Casimir bounds for spins 2 on a triangle with a dangling site

All 4 sites have spin s = 2. H = Σ J Sᵢ·Sⱼ over 4 bonds:
J = 2 on 1–2
J = 1 on 1–3, 2–3
J = −1 on 3–4
Bound E₀, the lowest of its 625 energies, by splitting H into solvable pieces.

Bounds are rounded outwards (lower ones down, upper ones up). Gaps, the slack and its shares come from the printed numbers.

If H is a sum of pieces, E₀ is at least the sum of their lowest eigenvalues. S(A) sums the spins on the sites A, so S(A)² = Σ s(s+1) + 2Σ Sᵢ·Sⱼ. Two such spins of sizes a and b, coupled to c (written a ⊗ b → c), have S(A)·S(B) = [c(c+1) − a(a+1) − b(b+1)]/2. Images are under (1 2).

Minimizing each bond, E₀ ≥ −2×2×(2 + 1) − 2×2×(2 + 1) − 2×2 = −28. That would need S₁·S(2,3) = −2×6 = −12, below its minimum −10.

A star is a site with some of its neighbours. A linear program shares the couplings among stars:
  S₁·S(2,3) ≥ −2×(4 + 1) = −10; likewise S₂·S(1,3)
  −S₃·S₄ ≥ −2×2 = −4
Pairs in several pieces get their full J: 2×1 = 2 on 1–2 (and pairs equivalent by symmetry). So E₀ ≥ −2×10 − 4 = −24. No weights do better: ⟨Sᵢ·Sⱼ⟩ = −6 on 1–2; −4 on 1–3, 2–3; 4 on 3–4 obeys all such inequalities at this energy. But it makes S(1,2,3)² = 18 + 2×(−6 − 2×4) = −10, below its minimum 0.

Adding triangles:
  0.5 S(1,2,3)² ≥ 0
  S₁·S₂ ≥ −2×(2 + 1) = −6
  −S₃·S₄ ≥ −2×2 = −4
Pairs in several pieces get their full J: 2×1 = 2 on 1–2. Subtract the squares' s(s+1) terms, 1.5×6 = 9. So E₀ ≥ −6 − 4 − 9 = −19.

S(A)², S(B)² and S(A)·S(B) commute, so mixed pieces are solvable too, bonded or not:
  S₃·S(1,2) + S(1,2)² is least at 2 ⊗ 1 → 1: (−3) + 2 = −1
  −S₃·S₄ ≥ −2×2 = −4
Subtract the squares' s(s+1) terms, 2×6 = 12. So E₀ ≥ −1 − 4 − 12 = −17.

Any state's mean energy bounds E₀ from above. A collinear state with 2 down frustrates 1–3 and gives −8 − 2×4 + 4 = −12. In a coupled state Sᵢ acts as gᵢS(A) (projection theorem), with g = 1 at first. Joining A to B adds the energy K times the product S(A)·S(B), where K = Σ J gᵢgⱼ over the bonds between them:
  Align S(3,4) to 4: g = 1/2, inner bonds −1×4 = −4.
  S₁ with S₂, 2 ⊗ 2 → 1: product (2 − 6 − 6)/2 = −5, K = 2, energy −10; g scales by 1/2 and 1/2.
  S(1,2) with S(3,4), 1 ⊗ 4 → 3: product (12 − 2 − 20)/2 = −5, K = 2×1×(1/2)×(1/2) = 0.5, energy −2.5.
So E₀ ≤ −4 − 10 − 2.5 = −16.5, with S = 3.

method | certified E₀ | relative gap to −16.662
4 bonds | ≥ −28.000 | 68%
+ 6 stars | ≥ −24.000 | 44%
+ 1 triangle | ≥ −19.000 | 14%
2 pieces as above | ≥ −17.000 | 2.0%
SDP, ⟨O†O⟩ ≥ 0 for O linear in the spins (4 moments, <0.1 s) | ≥ −19.501 | 17%
SDP, O quadratic (17 moments, <0.1 s) | ≥ −16.716 | 0.32%
collinear | ≤ −12.000 | 28%
coupled | ≤ −16.500 | 0.97%
diagonalization (blocks ≤ 17, <0.1 s) | −16.663 to −16.662 | 0

Uncertified ⟨Sᵢ·Sⱼ⟩, averaged over images, in the ground state (coupled state in brackets): −5.00 (−5.00) on 1–2, −1.39 (−1.25) on 1–3, 3.89 (4.00) on 3–4. The last split's slack, −16.662 + 17 = 0.338, divides among its pieces by how far their means in that state (from unrounded correlations) exceed their minima:
piece | mean | minimum | share with images
S₃·S(1,2) + S(1,2)² | −0.772 | −1 | 67%
−S₃·S₄ | −3.89 | −4 | 33%

Diagonalization finds S = 3 for the ground state. It puts other total spins, led by 4, above −16.001, so at least 0.661 higher.